Sum-rule bounds on the polarizability of HBeBr

HBeBr is linear, in the order H–Be–Br along z. It has Be–H = 1.32 Å and Be–Br = 1.97 Å. Ĥ is the Coulomb Hamiltonian of 8 electrons (32 more are frozen) in 8 orbitals: 9σ² 10σ² 4π⁴ of Hartree–Fock (RHF) in aug-cc-pVDZ, and the 4 virtual combinations spanning their coupled response to an electric field along z. Its rounded integrals define a finite-basis problem, not the continuum one. Energies are in Eh, with totals counted from E(RHF) = −2587.672 Eh. The Fock levels are 9σ −0.517 (65% on Br), 10σ −0.478 (41% on H), 4π −0.434 (94% on Br), v₁ 0.134, v₂ 0.166 and v₃ 0.287. Percentages are uncertified weights of orbitals on atoms and, below, of vectors in excitations i → a of the RHF determinant (only the largest are listed).

ψ is the lowest of 492 ¹A₁ states (in C₂v). An excited state n, at ω above it, has strength s = |⟨n|Z|ψ⟩|², where Z sums the electrons' coordinates. Bound α_zz = 2Σs/ω in atomic units, from the sums m_k = Σsωᵏ, which are expectation values in ψ, and a sharp floor under ω. Bounds are rounded outwards. Widths are taken from the printed bounds; other table entries, intermediate steps and diagnostics use unrounded values.

Z takes ψ into 491 excited ¹A₁ states, as 41% 4π → v₁, 35% 10σ → v₂ and 13% 9σ → v₃. The lowest (98% 4π → v₁) has ω ≥ Δ = 0.323. Both ψ and Δ come from an untimed diagonalization, and are then verified. The sums are m₀ = 8.96488, m₁ = 3.96471, m₂ = 1.80943 and m₃ = 0.872148. Putting every ω at Δ gives Unsöld's α_zz ≤ 2m₀/Δ = 17.930/0.323 ≈ 55.6. The mean is a₁ = m₁/m₀ = 0.44225, so by convexity α_zz ≥ 17.930/0.44225 ≈ 40.5. With the variance b₁² = m₂/m₀ − a₁² ≈ 0.00625, the worst case is a 2×2 matrix with elements a₁, b₁ and a* that has one level at Δ. That needs a* = 0.323 + 0.00625/(0.44225 − 0.323) ≈ 0.3754, so α_zz ≤ 17.930/(0.44225 − 0.00625/0.3754) ≈ 42.2. From m₃ the true element is a₂ ≈ 0.8413, and 17.930/(0.44225 − 0.00625/0.8413) ≈ 41.23 is a lower bound again. In general the sums through m_2k fix k Lanczos steps, and α_zz = 2m₀/(a₁ − b₁²/(a₂ − b₂²/…)). As the derivatives of 1/ω alternate in sign, this is too low when cut off after a_k (Gauss), and too high when closed by the a* that puts a pole at Δ (Radau):
k | a_k | b_k | a* | α_zz ≥ | ≤ | width/middle
1 | 0.4422 | 0.07906 | 0.3754 | 40.5 | 42.2 | 4.1%
2 | 0.8413 | 0.4259 | 0.7123 | 41.23 | 41.55 | 0.77%
3 | 1.248 | 0.3981 | 0.6188 | 41.382 | 41.432 | 0.12%
4 | 1.380 | 0.5900 | 0.7800 | 41.401 | 41.412 | 0.027%

The 4 steps take 2 ms. At k = 2, Gauss puts the rounded strengths 8.650 at 0.427 and 0.315 at 0.856, and Radau 1.495 at 0.323, 7.415 at 0.461 and 0.054 at 1.212. The uncertified spectrum's main lines are 0.955 at 0.366 (79% 4π → v₁), 4.89 at 0.410 (84% 10σ → v₂) and 2.37 at 0.479 (81% 9σ → v₂). Radau's pole at Δ gives 22% of its bound, but that level is dark. The upper side has 44% of the unrounded slack. The oscillator strengths sum to 2m₁ = 7.93, against 8 active electrons.

For comparison, coupled Hartree–Fock with all electrons and all of aug-cc-pVDZ gives α_zz = 41.5 (uncertified). At a frequency ν < 0.323, 2/ω becomes 1/(ω − ν) + 1/(ω + ν). At k = 4, the ν² coefficient of α_zz lies in [230.3, 231.6], and α_zz(ν) in:
ν | k = 1 | k = 2 | k = 4
0.097 | [42.5, 44.9] | [43.44, 43.96] | [43.693, 43.720]
0.19 | [49.7, 55.5] | [51.2, 53.1] | [51.92, 52.10]
0.29 | [71.1, 125.8] | [75.9, 101.2] | [79.6, 85.1]